Ground-state bootstrap of a soft mode with two components

On the whole of ℝ², with ħ = 1, H = ½(p_x² + p_y²) + V and
  V = −(x² + y²) − 0.1(x² + y²)² − 0.5x²y² + 0.5(x² + y²)³.
Bound the ground energy E₀ on both sides.

Bounds, including derived ones, are rounded outwards (lower ones down, upper ones up). Widths, growth factors and percentages come from the printed numbers, and keep two significant digits.

Expanded, V = 0.5x⁶ + 1.5x⁴y² + 1.5x²y⁴ + 0.5y⁶ − 0.1x⁴ − 0.7x²y² − 0.1y⁴ − x² − y². The ground state is invariant under y → −y, x → −x and (x, y) → (y, x). The partial derivatives of V are
  V_x = 3x⁵ + 6x³y² + 3xy⁴ − 0.4x³ − 1.4xy² − 2x
  V_y = 3x⁴y + 6x²y³ + 3y⁵ − 1.4x²y − 0.4y³ − 2y
Stationarity, ⟨[H, O]⟩ = 0, gives
  O = xp_x: ⟨p_x²⟩ = 3⟨x⁶⟩ + 6⟨x⁴y²⟩ + 3⟨x²y⁴⟩ − 0.4⟨x⁴⟩ − 1.4⟨x²y²⟩ − 2⟨x²⟩
So E₀ = ⟨ε⟩, with ε = 2x⁶ + 6x⁴y² + 6x²y⁴ + 2y⁶ − 0.3x⁴ − 2.1x²y² − 0.3y⁴ − 2x² − 2y².

Every state has ⟨O†O⟩ ≥ 0, and the ground state also has ⟨O†[H, O]⟩ ≥ 0, as O cannot lower its energy. For O = ∂_x + W, with a polynomial W, these are ⟨P⟩ ≥ 0 and ⟨N⟩ ≥ 0, where
  P = xV_x + W² − W_x, N = ½V_xx − 2WV_x + 0.5|∇W|², and likewise in the other variables.

From below:
  O = ∂_x + 0.53x + 0.8x³ + 0.63xy²: P₁ = 3.64x⁶ + 7.008x⁴y² + 3.3969x²y⁴ + 0.448x⁴ − 0.7322x²y² − 4.1191x² − 0.63y² − 0.53
  O = ∂_y + 0.53y + 0.63x²y + 0.8y³: P₂ = 3.3969x⁴y² + 7.008x²y⁴ + 3.64y⁶ − 0.7322x²y² + 0.448y⁴ − 0.63x² − 4.1191y² − 0.53
  ε − 0.5P₁ − 0.5P₂ = 0.18x⁶ + 0.79755x⁴y² + 0.79755x²y⁴ + 0.18y⁶ − 0.524x⁴ − 1.3678x²y² − 0.524y⁴ + 0.37455x² + 0.37455y² + 0.53
This equals 0.517 + Σ vᵀGv, where the positive pivots of G's Gaussian elimination show that it is a sum of squares:
  v = (y², x², 1), G = [0.0056, 0.0053, −0.007675; 0.0053, 0.0056, −0.007675; −0.007675, −0.007675, 0.013], pivots ≈ 0.0056, 5.8×10⁻⁴, 0.0022
  v = (xy², x³, x), G = [0.32995, 0.233775, −0.3446; 0.233775, 0.18, −0.2648; −0.3446, −0.2648, 0.3899], pivots ≈ 0.33, 0.014, 3.3×10⁻⁴
  v = (y³, x²y, y), G = [0.18, 0.2338, −0.2648; 0.2338, 0.33, −0.3446; −0.2648, −0.3446, 0.3899], pivots ≈ 0.18, 0.026, 3.3×10⁻⁴
Hence E₀ ≥ 0.517.

From above:
  O = ∂_x + 3.7x: N₃ = −22.2x⁶ − 44.4x⁴y² − 22.2x²y⁴ + 10.46x⁴ + 19.36x²y² + 1.5y⁴ + 14.2x² − 0.7y² + 5.845
  O = ∂_y + 3.7y: N₄ = −22.2x⁴y² − 44.4x²y⁴ − 22.2y⁶ + 1.5x⁴ + 19.36x²y² + 10.46y⁴ − 0.7x² + 14.2y² + 5.845
  −ε − 0.11N₃ − 0.11N₄ = 0.442x⁶ + 1.326x⁴y² + 1.326x²y⁴ + 0.442y⁶ − 1.0156x⁴ − 2.1592x²y² − 1.0156y⁴ + 0.515x² + 0.515y² − 1.2859
This equals −1.45 + Σ vᵀGv:
  v = (y², x², 1), G = [0.0984, 0.0744, −0.1095; 0.0744, 0.0984, −0.1095; −0.1095, −0.1095, 0.1641], pivots ≈ 0.098, 0.042, 0.025
  v = (xy², x³, x), G = [0.486, 0.4195, −0.577; 0.4195, 0.442, −0.557; −0.577, −0.557, 0.734], pivots ≈ 0.49, 0.080, 0.0055
  v = (y³, x²y, y), G = [0.442, 0.42, −0.557; 0.42, 0.487, −0.577; −0.557, −0.577, 0.734], pivots ≈ 0.44, 0.088, 0.0062
Hence E₀ ≤ 1.45.

Give weight 1 to x and y and weight 3 to each momentum. Both conditions, for all O up to a total weight, and stationarity, for products of two such O, form a semidefinite program in the moments. Its least and greatest ⟨H⟩ bound E₀, and its duals are checked exactly. The width between the bounds is relative to the zero-point energy, E₀ − min V ≈ 1.32.

constraints | free moments | lower | upper | width | seconds
⟨V⟩ with position moments only | 5 | −0.7255 | none | — | 0.03
weight 3, without ⟨O†[H, O]⟩ ≥ 0 | 5 | 0.528 | none | — | 0.03
weight 3 (12 operators) | 7 | 0.528 | 1.26 | 0.55 | 0.06
weight 4 (21 operators) | 12 | 0.552 | 0.622 | 0.053 | 0.08
weight 5 (33 operators) | 18 | 0.5931 | 0.6010 | 0.0060 | 0.1
weight 6 (51 operators) | 24 | 0.59652 | 0.59679 | 2.0×10⁻⁴ | 0.2
weight 7 (75 operators) | 33 | 0.59668324 | 0.59668353 | 2.2×10⁻⁷ | 0.5

Trial states give E₀ ≤ 0.630 (Hartree product) and E₀ ≤ 0.59668342 (44 oscillator states a variable). The bootstrap's upper bound passes the first at weight 4.

With constraints left out at weight 6, each bound's distance from the opposite end of the best interval, [0.59668324, 0.59668342], grows by the factor in brackets:

restriction | lower | upper
momenta appear in no product | 0.5867 (×61) | 1.23 (×5900)
no product of two momenta | 0.59652 (×1.0) | 0.59692 (×2.2)
⟨O†O⟩ only without momenta | 0.18 (×2500) | 0.74 (×1300)
⟨O†[H, O]⟩ ≥ 0 only to weight 5, stationarity kept | 0.5931 (×22) | 0.59682 (×1.3)
⟨O†O⟩ only to weight 5 | 0.59651 (×1.1) | 0.5982 (×14)

The same constraints bound other means. The further columns are uncertified.

mean of | certified at weight 6 | a loose optimum at weight 3, without ⟨O†[H, O]⟩ ≥ 0 | Hartree product state
x² | [0.34413, 0.34449] | 0.33 | 0.33
x²y² | [0.10033, 0.10055] | 0.12 | 0.11
x⁴ | [0.29344, 0.29384] | 0.32 | 0.27
p_x² | [0.82380, 0.82430] | 0.76 | 0.84

The covariance of x² and y² is in [−0.01835, −0.01787], so they are anticorrelated. O = x − 0.12x³ − 0.11xy² has zero mean, ⟨O[H, O]⟩ ≤ 0.3655 and ⟨O²⟩ ≥ 0.2597, so E₁ − E₀ ≤ 1.408 (diagonalization gives 1.404). A Gaussian with variances 0.28 and 0.28 gives E₀ ≤ 0.758, above the best upper bound by 12% of the zero-point energy.